Sum-rule bounds on the π polarizability of acrylamide

Acrylamide, C₃H₅NO, is the planar all-trans zigzag CH₂–CH–C(O)–NH₂, numbered 1 to 4 in that order, with O5 on C3. Its chain bonds lie in the yz plane at ±30° to +y, with the even atoms towards +z, and all its angles are 120°. It has C1–C2 = 1.34, C2–C3 = 1.50, C3–N4 = 1.36, C3–O5 = 1.22, C–H = 1.09 and N–H = 1.01 Å. Ĥ is the Coulomb Hamiltonian of 6 π electrons (32 more are frozen) in 5 orbitals: π₁² π₂² π₃² of Hartree–Fock (RHF) in cc-pVDZ, and the 2 virtual π combinations closest to the STO-3G space. Its rounded integrals define a finite-basis problem, not the continuum one. Energies are in Eh, with totals counted from E(RHF) = −245.842 Eh. The Fock levels are π₁ −0.569 (37% on C3), π₂ −0.407 (61% on N4), π₃ −0.381 (41% on C2), π₄ 0.209 (40% on C1) and π₅ 0.380 (39% on C3). Percentages are uncertified weights of orbitals on atoms and, below, of vectors in excitations i → a of the RHF determinant (only the largest are listed).

ψ is the lowest of 50 ¹A′ states (in Cs). An excited state n, at ω above it, has strength s = |⟨n|Y|ψ⟩|², where Y sums the electrons' coordinates. Bound α_yy = 2Σs/ω, and likewise α_zz, in atomic units, from the sums m_k = Σsωᵏ, which are expectation values in ψ, and a sharp floor under ω. Bounds are rounded outwards. Widths are taken from the printed bounds; other table entries, intermediate steps and diagnostics use unrounded values.

Y takes ψ into 49 excited ¹A′ states, as 50% π₃ → π₄, 32% π₂ → π₄ and 4.9% π₂ → π₅. The lowest (51% π₂ → π₄) has ω ≥ Δ = 0.362. Both ψ and Δ come from an untimed diagonalization, and are then verified. The sums are m₀ = 2.82561, m₁ = 1.21741, m₂ = 0.534669 and m₃ = 0.243311. Putting every ω at Δ gives Unsöld's α_yy ≤ 2m₀/Δ = 5.6512/0.362 ≈ 15.7. The mean is a₁ = m₁/m₀ = 0.43085, so by convexity α_yy ≥ 5.6512/0.43085 ≈ 13.11. With the variance b₁² = m₂/m₀ − a₁² ≈ 0.00359, the worst case is a 2×2 matrix with elements a₁, b₁ and a* that has one level at Δ. That needs a* = 0.362 + 0.00359/(0.43085 − 0.362) ≈ 0.414, so α_yy ≤ 5.6512/(0.43085 − 0.00359/0.4142) ≈ 13.39. From m₃ the true element is a₂ ≈ 0.8450, and 5.6512/(0.43085 − 0.00359/0.8450) ≈ 13.247 is a lower bound again. In general the sums through m_2k fix k Lanczos steps, and α_yy = 2m₀/(a₁ − b₁²/(a₂ − b₂²/…)). As the derivatives of 1/ω alternate in sign, this is too low when cut off after a_k (Gauss), and too high when closed by the a* that puts a pole at Δ (Radau):
k | a_k | b_k | a* | α_yy ≥ | ≤ | width/middle
1 | 0.4308 | 0.05994 | 0.4142 | 13.11 | 13.39 | 2.1%
2 | 0.8450 | 0.3399 | 0.6302 | 13.247 | 13.284 | 0.28%
3 | 1.170 | 0.2933 | 0.5214 | 13.2647 | 13.2681 | 0.026%

The 3 steps take 0.4 ms. At k = 2, Gauss puts the rounded strengths 2.770 at 0.422 and 0.056 at 0.853, and Radau 0.637 at 0.362, 2.174 at 0.446 and 0.015 at 1.098. The uncertified spectrum's main lines are 2.12 at 0.412 (67% π₃ → π₄), 0.538 at 0.453 (22% π₂ → π₅) and 0.0567 at 0.604 (29% π₃ → π₅). Radau's pole at Δ gives 26% of its bound, but the real level only 0.88% of α_yy. The upper side has 47% of the unrounded slack. The oscillator strengths sum to 2m₁ = 2.43, against 6 active electrons.

Z takes ψ into 49 excited ¹A′ states, as 37% π₃ → π₅, 32% π₂ → π₄ and 12% π₂ → π₅. The lowest (51% π₂ → π₄) has ω ≥ Δ = 0.362. Here m₀ = 2.409, so α_zz ≤ 4.818/0.362 ≈ 13.4, and then:
k | a_k | b_k | a* | α_zz ≥ | ≤ | width/middle
1 | 0.4734 | 0.1022 | 0.4557 | 10.17 | 10.70 | 5.1%
2 | 0.6965 | 0.3281 | 0.8090 | 10.510 | 10.593 | 0.79%
3 | 0.9701 | 0.2791 | 0.8457 | 10.5759 | 10.5844 | 0.080%

By each table's last row, the difference α_yy − α_zz lies in [2.6803, 2.6922], and its sign is settled at k = 1. At a frequency ν < 0.362, 2/ω becomes 1/(ω − ν) + 1/(ω + ν). At k = 3, the ν² coefficient of α_yy lies in [74.43, 74.72], and α_yy(ν) in:
ν | k = 1 | k = 2 | k = 3
0.11 | [14.03, 14.44] | [14.203, 14.272] | [14.2319, 14.2398]
0.22 | [17.7, 19.1] | [18.14, 18.47] | [18.236, 18.294]
0.33 | [31.7, 52.4] | [33.8, 42.4] | [34.6, 37.2]

Changing C3–O5 from 1.22 Å, with new orbitals:
C3–O5 | Δ | m₀ | a₁ | b₁ | α_yy at k = 1 | at k = 3
1.10 Å | 0.409 | 2.633 | 0.4521 | 0.0573 | [11.64, 11.83] | [11.7585, 11.7611]
1.30 Å | 0.329 | 2.960 | 0.4180 | 0.0636 | [14.16, 14.54] | [14.3560, 14.3604]
1.50 Å | 0.263 | 3.340 | 0.3889 | 0.0736 | [17.17, 18.00] | [17.5412, 17.5500]

So α_yy rises at each step from 1.10 Å to 1.50 Å.